The scattering parameter of the finite-range potential (1 − r²)² in two dimensions, |m| = 1, bounded by its Born series

In the continuum in two dimensions, H = −∇² + g v(r) (ħ = 1, mass ½), with v(r) = (1 − r²)² for r < 1 and v = 0 beyond. At zero energy and |m| = 1 the radial function R approaches r − a/r. How tightly do N Born terms confine a at g = 250 and g = −17.5, and what changes with |m| = 2?

Bounds are rounded outwards (lower ones down, upper ones up), as is the limit on the eigenvalues x, but coefficients in formulas go to the nearest. Percentages, except shares of μ, come from the printed numbers.

Expand R/r = Σ(−g)ⁿfₙ from the free solution f₀ = 1. Later orders are bounded and solve −fₙ₊₁″ − 3fₙ₊₁′/r = v fₙ with fₙ₊₁′(1) = −2fₙ₊₁(1). Then a = m₀g − m₁g² + m₂g³ − …, with mₙ = fₙ₊₁(1).

v f₀ = 1 − 2r² + r⁴
f₁ = 1/12 − r²/8 + r⁴/12 − r⁶/48
m₀ = 1/48 ≈ 0.02083333
v f₁ = 1/12 − 7r²/24 + 5r⁴/12 − 5r⁶/16 + r⁸/8 − r¹⁰/48
f₂ = 19/3840 − r²/96 + 7r⁴/576 − 5r⁶/576 + r⁸/256 − r¹⁰/960 + r¹²/8064
m₁ = 1/1008 ≈ 0.0009920635
v f₂ = 19/3840 − 13r²/640 + 437r⁴/11520 − 25r⁶/576 + 77r⁸/2304 − 101r¹⁰/5760 + 493r¹²/80640 − 13r¹⁴/10080 + r¹⁶/8064
f₃ = 1363/5080320 − 19r²/30720 + 13r⁴/15360 − 437r⁶/552960 + 5r⁸/9216 − 77r¹⁰/276480 + 101r¹²/967680 − 493r¹⁴/18063360 + 13r¹⁶/2903040 − r¹⁸/2903040
m₂ = 1187/23224320 ≈ 0.00005111022
m₃ = 53233/19926466560, m₄ ≈ 1.400675×10⁻⁷, m₅ ≈ 7.349002×10⁻⁹, m₆ ≈ 3.856468×10⁻¹⁰

These are moments of a positive measure μ on the eigenvalues x of the Birman–Schwinger kernel K = √v (−∇²)⁻¹ √v, and a = ∫ g dμ/(1 + gx). Here Tr K = 1/12 ≈ 0.083333 and Tr K² = 17/5760 ≈ 0.0029514, which exceeds each x², so 0 < x < 1/18.4. For g > −18.4, Jensen's inequality for dμ shows that (g/48)/(1 + g/21) is below a for repulsion and above it for attraction. For x dμ it gives a ≤ g/48 − (g²/1008)/(1 + 1187g/23040). For (1 − 18.4x)dμ, whose mean is (m₁ − 18.4m₂)/(m₀ − 18.4m₁) = 1499/74880, it gives a ≥ (1690g/413861)/(1 + 1499g/74880) + 0.0167498g/(1 + 5g/92). With m₀m₂ − m₁² = 629/7803371520, m₀m₃ − m₁m₂ ≈ 4.9511×10⁻⁹ and m₁m₃ − m₂² ≈ 3.8016×10⁻¹¹, the two-point Gauss rule sharpens the first formula to (g/48 + 0.000287587g²)/(1 + 33149g/539682 + 0.000471624g²). Decimals are shown rounded, while these formulas, the Born sums and the bounds use unrounded ones. The tables use such rules for N moments, fixing nodes at the ends of the range as needed (Radau, Lobatto), and gaps are relative to a as found by direct integration.

At g = 250 the series diverges, its radius being below m₀/m₁ ≈ 21.00:
N | Born sum | lower | upper | gap
1 | 5.208 | 0.357 | 5.21 | 924%
2 | −56.80 | 0.403 | 0.958 | 106%
3 | 741.8 | 0.457 | 0.742 | 54%
4 | −9694 | 0.505 | 0.671 | 32%
5 | 127100 | 0.508 | 0.539 | 5.9%
6 | −1667000 | 0.5233 | 0.537 | 2.6%
7 | 2.187×10⁷ | 0.5235 | 0.52570 | 0.42%
Direct integration (uncertified) gives 0.52505, so the upper bound has 88% of the slack at N = 4. The hard sphere's a ≤ 1 beats the upper bound up to N = 1.

At g = −17.5 the sector has no bound state, since 17.5 < 18.4:
N | Born sum | lower | upper | gap
1 | −0.3646 | −7.46 | −0.36 | 177%
2 | −0.6684 | −6.58 | −2.18 | 110%
3 | −0.9423 | −6.11 | −3.45 | 66%
4 | −1.193 | −5.67 | −3.976 | 42%
5 | −1.423 | −4.43 | −4.0062 | 11%
6 | −1.634 | −4.050 | −4.008642 | 1.0%
7 | −1.828 | −4.0099 | −4.0087028 | 0.030%
Direct integration (uncertified) gives −4.0087053, so the four-term sum misses by 70% and the Gauss rule by 0.82%.

With |m| = 2, R approaches r² − a/r², R/r² = Σ(−g)ⁿfₙ, f₀ = 1 and −fₙ₊₁″ − 5fₙ₊₁′/r = v fₙ with fₙ₊₁′(1) = −4fₙ₊₁(1):
v f₀ = 1 − 2r² + r⁴
f₁ = 1/24 − r²/12 + r⁴/16 − r⁶/60
m₀ = 1/240 ≈ 0.004166667
v f₁ = 1/24 − r²/6 + 13r⁴/48 − 9r⁶/40 + 23r⁸/240 − r¹⁰/60
f₂ = 7/6400 − r²/288 + r⁴/192 − 13r⁶/2880 + 3r⁸/1280 − 23r¹⁰/33600 + r¹²/11520
m₁ = 1/16128 ≈ 0.00006200397
v f₂ = 7/6400 − 163r²/28800 + 763r⁴/57600 − 53r⁶/2880 + 191r⁸/11520 − 1993r¹⁰/201600 + 383r¹²/100800 − 173r¹⁴/201600 + r¹⁶/11520
f₃ = 19529/812851200 − 7r²/76800 + 163r⁴/921600 − 763r⁶/3456000 + 53r⁸/276480 − 191r¹⁰/1612800 + 1993r¹²/38707200 − 383r¹⁴/25401600 + 173r¹⁶/64512000 − r¹⁸/4561920
m₂ = 7103/6386688000 ≈ 1.112157×10⁻⁶
m₃ = 8363/398529331200
Now Tr K = 1/24 ≈ 0.041667 and Tr K² = 13/28800 ≈ 0.00045139, so 0 < x < 1/47. For g > −47, 0.00197310g/(1 + 62159g/7999200) + 0.00219357g/(1 + g/47) ≤ a ≤ g/240 − (g²/16128)/(1 + 7103g/396000). At g = 250 that is 0.254 ≤ a ≤ 0.336, around the integrated 0.2803, a gap of 29% instead of 54%. The Gauss rule (g/240 + 0.0000355156g²)/(1 + 0.0234047g + 0.0000813665g²) gives a ≥ 0.2732. Numerically, the largest x is 1/51.68 instead of 1/19.06, and its share of μ 69% instead of 89%.